Rydberg blockade on a 23-site patch of the kagome lattice, at detuning Δ = 6

23 atoms sit on a triangular grid of spacing 1 (dots are empty):
 .   .   .   1   .   .   .
   .   .   2   .   3   .
 4   5   6   7   8   9  10
   .  11   .  12   .  13
14  15  16  17  18  19  20
   .   .  21   .  22   .
 .   .   .  23   .   .   .
A radius of 2.3 blockades 101 pairs. No such pair may be doubly excited. In units of half the Rabi frequency, H = −Σ σˣᵢ − Δk on the allowed configurations, where k counts excited atoms and Δ = 6. Bound the lowest energy E₀.

Bounds, including those on Hψ/ψ, ⟨k⟩ and the cliques' levels, are rounded outwards (lower ones down, upper ones up). Widths come from the printed bounds.

Keeping the blockade only inside the cliques {1,2,3,7,8}, {4,5,11,14,15}, {6,12,16}, {9,10,13,19,20}, {17,18,21,22,23} enlarges the space, which can only lower the energy. Each clique is then a superatom whose drive grows as √size, with lowest level −(6 + √(36 + 4×5))/2 > −6.742 and −(6 + √(36 + 4×3))/2 > −6.465, so E₀ ≥ −4×6.742 − 6.465 = −33.433.

Off-diagonal elements are ≤ 0, so E₀ ≥ min Hψ/ψ for any ψ > 0 (Barta). The N(k) configurations with k excitations leave at most F(k) atoms free to be excited. Take ψ = 1.45ᵏ. Then Hψ/ψ (last column) is lowest for an excited set that leaves the most free:
k | N | such a set | its free atoms | F | −k/1.45 − 6k − 1.45F ≥
0 | 1 | {} | {1…23} | 23 | −33.35
1 | 23 | {1} | {4,5,9…23} | 17 | −31.34
2 | 152 | {1,4} | {9,10,12,13,16…23} | 12 | −30.78
3 | 339 | {1,4,10} | {12,16,17,18,21,22,23} | 7 | −30.22
4 | 227 | {1,10,12,23} | {4,5,14,15} | 4 | −32.56
5 | 16 | {1,4,9,16,22} | {} | 0 | −33.45
So this ψ gives E₀ ≥ −33.45. From above, ψ = 16ᵏ weights the rows by N×256ᵏ, mostly k = 4 (5.2%) and k = 5 (94.7%). The unrounded weights give ⟨k⟩ ≥ 4.946, so E₀ ≤ −(6 + 2/16)⟨k⟩ ≤ −30.29.

Now let ψ be any function of k. Barta gives E₀ ≥ −32.94 if every ratio r(k) = ψ(k+1)/ψ(k) has F(k)r(k) ≤ 32.94 − 6k − k/r(k−1). Rounding each down:
  r(0) = 32.94/23 → 1.4321
  r(1) = (32.94 − 6 − 1/1.4321)/17 → 1.5436
  r(2) = (32.94 − 12 − 2/1.5436)/12 → 1.637
  r(3) = (32.94 − 18 − 3/1.637)/7 → 1.8724
  r(4) = (32.94 − 24 − 4/1.8724)/4 → 1.7009
and finally 32.94 − 30 − 5/1.7009 ≈ 0.00038 ≥ 0. This is a tridiagonal eigenproblem with squared off-diagonals (k+1)F(k) = 23, 34, 36, 28, 20. Rayleigh's upper bound replaces F(k) by its mean (k+1)N(k+1)/N(k), giving 23, 2²×152/23 ≈ 26.4, 3²×339/152 ≈ 20.1, 4²×227/339 ≈ 10.7, 5²×16/227 ≈ 1.76.

Or each excited atom brings its own factor:
atoms | neighbours | factor | true occupation ≈
1, 23 | 1: {2,3,6,7,8} | 2.1 | 0.97
4, 14 | 4: {5,6,11,14,15} | 1.88 | 0.23
10, 20 | 10: {3,8,9,13,19,20} | 1.7 | 0.48
2, 21 | 2: {1,3,5,6,7,8,11,12} | 1.9 | <0.0001
3, 22 | 3: {1,2,7,8,9,10,12,13} | 1.9 | 0.0001
5, 15 | 5: {2,4,6,7,11,14,15,16} | 1.47 | 0.23
9, 19 | 9: {3,7,8,10,12,13,18,19,20} | 1.7 | <0.0001
13 | 13: {3,8,9,10,12,18,19,20,22} | 0.32 | <0.0001
6, 16 | 6: {1,2,4,5,7,8,11,12,15,16,17} | 1.9 | 0.0001
11 | 11: {2,4,5,6,7,12,14,15,16,17,21} | 0.32 | 0.0001
7, 17 | 7: {1,2,3,5,6,8,9,11,12,16,17,18} | 0.23 | <0.0001
8, 18 | 8: {1,2,3,6,7,9,10,12,13,17,18,19} | 0.22 | <0.0001
12 | 12: {2,3,6,7,8,9,11,13,16,17,18,19,21,22} | 2.08 | 0.97
Of the 758 configurations, none is worse than the first of these three:
  {1,10,11,18} excited, none free: −24 − 1/2.1 − 1/1.7 − 1/0.32 − 1/0.22 ≥ −32.735
  {1,10,12,23} excited, {4,5,14,15} free: −24 − 2/2.1 − 1/1.7 − 1/2.08 − 2×1.88 − 2×1.47 ≥ −32.722
  none excited, all free: −2×2.1 − 6×1.9 − 2×1.88 − 2×1.47 − 2×0.23 − 2×0.22 − 4×1.7 − 2×0.32 − 2.08 ≥ −32.720
So E₀ ≥ −32.735, against −33.45 with one factor.

Barta's and Rayleigh's bounds, each optimized separately, with parameters counted after symmetry and widths relative to the 1.4105 that driving provably gains below −30:
  ψ(k), from the two tridiagonal eigenvalues (5 parameters): [−32.9397, −30.3282], 185%
  a factor per excited atom (13 parameters): [−32.7014, −31.4104], 92%
  × a function of k (17 parameters): [−31.9156, −31.4105], 36%
  × a factor per free atom (30 parameters, 0.1 s): [−31.4269, −31.4105], 1.2%
  × pair factors at distance 2 in the blockade graph (82 parameters, 0.9 s): [−31.4120, −31.4105], 0.11%
  eigenvector (all 758 configurations): [−31.4106, −31.4105]

Eigenvectors also give E₀ ≥ −30.2151 at Δ = 5.75 and −32.61 at 6.25. By concavity in Δ, the ground state's ⟨k⟩ lies between 4(31.4105 − 30.2151) = 4.7816 and 4(32.61 − 31.4105) = 4.798. So a measurement finds one of the 16 maximum independent sets with probability ≥ ⟨k⟩ − 4 ≥ 0.7816 (numerically 0.81).